The one-dimensional soft-Coulomb model of Be²⁺

Two electrons on a continuous line repel by w(r) = 1/√(r² + 1), in atomic units. A nucleus of charge 4 attracts each with v(x) = −4/√(x² + 1). E is the lowest triplet, and E′ the second triplet.

Bounds, including those on v, orbital energies and Onsager's cost, are rounded outwards (lower ones down, upper ones up). Gaps and the percentage recovered come from the printed numbers.

Cutting the line at ±10 with Neumann conditions can only lower E, and v ≥ −0.399 outside. With one or two electrons out there, their repulsion dropped and the rest bounded as below, the energy is at least −3.210 − 0.399 = −3.609 or −2 × 0.399 = −0.798. So a lower bound for |x| < 10 holds on the whole line, up to −3.609.

At the nucleus, v(0) = −4. Inside the cuts, orbitals 1 to 8 have energies of at least −3.210, −2.001, −1.335, −0.940, −0.695, −0.538, −0.442, −0.353. Dropping w gives E ≥ −3.210 − 2.001 = −5.211.

Onsager: w is positive definite, so the two electrons with countercharge 1.4 at 0 have energy ≥ 0, self-terms included. In place of their repulsion, v becomes −2.6/√(x² + 1), at a cost of ½(2 + 1.4²)w(0) ≤ 1.980. The new levels inside the cuts give E ≥ −1.992 − 1.117 − 1.980 = −5.089, recovering 22% of w's effect (about 0.558).

A preliminary trial state gives E ≤ −4.65. Bazley's inequality w ≥ P[P(w + c)⁻¹P]⁻¹P − c holds for any projection P and shift c > 0. If P keeps the orbital products with energy under the cutoff −4.65 + c, all others stay at or above −4.65, and a finite matrix gives the bound. For the orbitals (1,2) alone, ⟨w⟩ ≈ 0.660 − 0.089 ≈ 0.571 would become 1/1.587 − 0.1 ≈ 0.530 at c = 0.1. The cutoff −4.55 keeps one triplet and gives −4.680. The best trial state's main configurations in the first eight orbitals have these uncertified weights.
orbitals | energy | in that matrix's lowest state | in the best trial state (hard-wall orbitals)
(1,2) | −3.210 − 2.001 = −5.211 | 1.0000 | 0.9894
(1,4) | −3.210 − 0.940 = −4.150 | left out | 0.0060
(2,3) | −2.001 − 1.335 = −3.336 | left out | 0.0031
(1,6) | −3.210 − 0.538 = −3.748 | left out | 0.0005
(2,5) | −2.001 − 0.695 = −2.696 | left out | 0.0002
(1,8) | −3.210 − 0.353 = −3.563 | left out | 0.0002
all others | – | under 0.0005 | 0.0006

Rayleigh–Ritz with walls at ±10 gives upper bounds, and gaps are relative to w's effect, 0.558.
c | cutoff | Neumann states | lower | upper | gap | time
0.1 | −4.55 | 1 | −4.680 | −4.638 | 7.5% | 20 ms
0.7 | −3.95 | 3 | −4.661 | −4.644 | 3.0% | 20 ms
1.5 | −3.15 | 10 | −4.6550 | −4.6511 | 0.70% | 20 ms
3 | −1.65 | 28 | −4.6538 | −4.6527 | 0.20% | 30 ms
5 | 0.35 | 88 | −4.65350 | −4.65328 | 0.039% | 40 ms
10 | 5.35 | 251 | −4.653451 | −4.653435 | 0.0029% | 80 ms
So −4.653451 ≤ E ≤ −4.653435. The trial state has ⟨w⟩ ≈ 0.540 and largest natural occupations 1.000, 1.000, under 0.001, under 0.001.

The same method encloses the other state.
state | bound without w (inside the cuts) | main orbitals and weight | lower | upper | minus E
second triplet | −4.545 | (1,3), 96% | −4.0932496 | −4.0932429 | [0.5601854, 0.5602081]

Heavier nuclei give:
nuclear charge | E | E′ − E
5 | [−6.18477, −6.18475] | [0.73798, 0.73801]
6 | [−7.76073, −7.76072] | [0.90581, 0.90583]
8 | [−11.00714, −11.00713] | [1.21654, 1.21656]